Freezing one spin at a time: a lower bound for p-quinone methide in the Hubbard model

The molecule is C₇H₆O, with the SMILES C=C1C=CC(=O)C=C1. Its eight heavy atoms, numbered in that order, have one π orbital each, and the eight bonds are 1–2–3–4–5–6, 7–8, 2–8 and 5–7. The Hamiltonian is H = −t Σ hᵢⱼ + Σ εᵢnᵢ + U Σ nᵢ↑nᵢ↓, where hᵢⱼ = Σσ (c†ᵢσ cⱼσ + h.c.) hops along a bond. Here t = 1 and U = 6, so energies are in units of t. The site energy εᵢ is −1 on oxygen 6, and 0 elsewhere.

We bound E₀, the lowest energy of this finite lattice model with eight π electrons, from below using only 8×8 matrices.

Bounds are rounded outwards (lower ones down, upper ones up), unless marked “about”. Gaps and percentages come from the printed numbers.

The Hückel levels are −2.251, −1.686, −1, −0.724, 0.121, 1, 1.396 and 2.145, so eight free electrons close a shell below a gap of 0.845. Minimizing the one-body part and the interaction separately gives about −11.32. From above, the best determinant found, which breaks spin symmetry with |n↑ − n↓| up to 0.95, gives −3.585 and a Lanczos vector of spin 0 over 4900 determinants gives E₀ ≤ −4.354, a correlation energy of 0.769.

Every multiplet has a state with four electrons of each spin. Write H = H↑ + H↓, where H↑ has the up spins' one-body terms and half of the interaction. The down electrons don't move in H↑ (a Falicov–Kimball model), so its minimum is found by freezing them on four atoms, raising those by 3, and filling the lowest four levels. H↓ has the same minimum. There are 70 patterns, in 42 symmetry classes, and all were bounded in interval arithmetic in <0.01 s. These are the lowest eight and the highest two. A bond is cut if just one of its ends holds a frozen electron.

frozen on | equivalent patterns | bonds cut | moving electrons there | energy ≥
{1, 3, 5, 8} | 1 | 8 | 0.44 | −3.0319
{1, 3, 5, 7} | 2 | 6 | 0.45 | −2.7215
{2, 3, 5, 7} | 2 | 6 | 0.42 | −2.6807
{1, 2, 4, 7} | 1 | 6 | 0.41 | −2.6694
{2, 3, 5, 8} | 1 | 6 | 0.42 | −2.6684
{2, 4, 5, 7} | 1 | 6 | 0.40 | −2.6297
{1, 3, 4, 7} | 2 | 5 | 0.44 | −2.5365
{1, 3, 4, 8} | 2 | 5 | 0.45 | −2.5147
{1, 4, 5, 6} | 2 | 3 | 0.67 | −1.2034
{3, 4, 5, 6} | 2 | 2 | 0.77 | −1.1057

With {1, 3, 5, 8} frozen, the filled levels are −1.405, −0.959, −0.366 and −0.303, and the next is 3.026. No pattern cuts more than its eight bonds. Before rounding, the filled levels add up to the table's first energy, so E₀ ≥ 2×(−3.0319) = −6.0638. That closes 75% of the distance from −11.32 to the upper bound and leaves 222% of the correlation energy.

Nothing yet makes the frozen and the moving electrons share one density, as the two spins do at Sᶻ = 0 in any multiplet. Adding Σ wᵢ(nᵢ↑ − nᵢ↓) to H↑ and subtracting it from H↓ leaves H unchanged, and keeps the halves mirror images. A moving electron now pays wᵢ and a frozen one −wᵢ. The table gives mean densities per spin and atom for the pattern above, each rounded on its own, and tuned values of w, with w₁ = 0.

equivalent atoms | frozen | moving | trial state | w
1 | 1 | 0.06 | 0.50 | 0
2 | 0 | 0.84 | 0.50 | −0.06
3, 8 | 1 | 0.12 | 0.50 | −0.05
4, 7 | 0 | 0.88 | 0.50 | −0.11
5 | 1 | 0.15 | 0.49 | −0.06
6 | 0 | 0.96 | 0.51 | 0.58

lowest patterns now | bonds cut | filled levels' sum ≥ | Σw over the pattern | energy ≥
{1, 3, 5, 8} | 8 | −2.7433 | −0.16 | −2.5833
{2, 4, 6, 7} | 8 | −2.2825 | 0.3 | −2.5825
{1, 3, 6, 8} | 6 | −2.0945 | 0.48 | −2.5745
{1, 3, 6, 7} | 6 | −2.0581 | 0.42 | −2.4781
{2, 3, 6, 7} | 6 | −2.0397 | 0.36 | −2.3997
{3, 5, 6, 8} | 6 | −1.9473 | 0.42 | −2.3673

So E₀ ≥ 2×(−2.5833) = −5.1666, and the gap shrinks by 52%, to 106% of the correlation energy. For other U and electron numbers N the same steps give:

U | N | a lowest pattern at w = 0 | bonds cut | E₀ ≥ | with tuned w | E₀ ≤ (determinant)
−4 | 8 | {2, 4, 6, 7} | 8 | −23.132 | −22.675 | −21.621
0.5 | 8 | {1, 3, 5, 8} | 8 | −10.568 | −10.312 | −10.251
2 | 8 | {1, 3, 5, 8} | 8 | −8.760 | −8.045 | −7.210
4 | 8 | {1, 3, 5, 8} | 8 | −7.132 | −6.291 | −4.734
8 | 8 | {1, 3, 5, 8} | 8 | −5.331 | −4.417 | −2.965
16 | 8 | {1, 3, 5, 8} | 8 | −3.879 | −2.910 | −1.995
6 | 6 | {1, 3, 4} | 3 | −7.856 | −7.141 | −5.268
6 | 10 | {2, 3, 4, 5, 7} | 4 | 3.080 | 4.452 | 6.162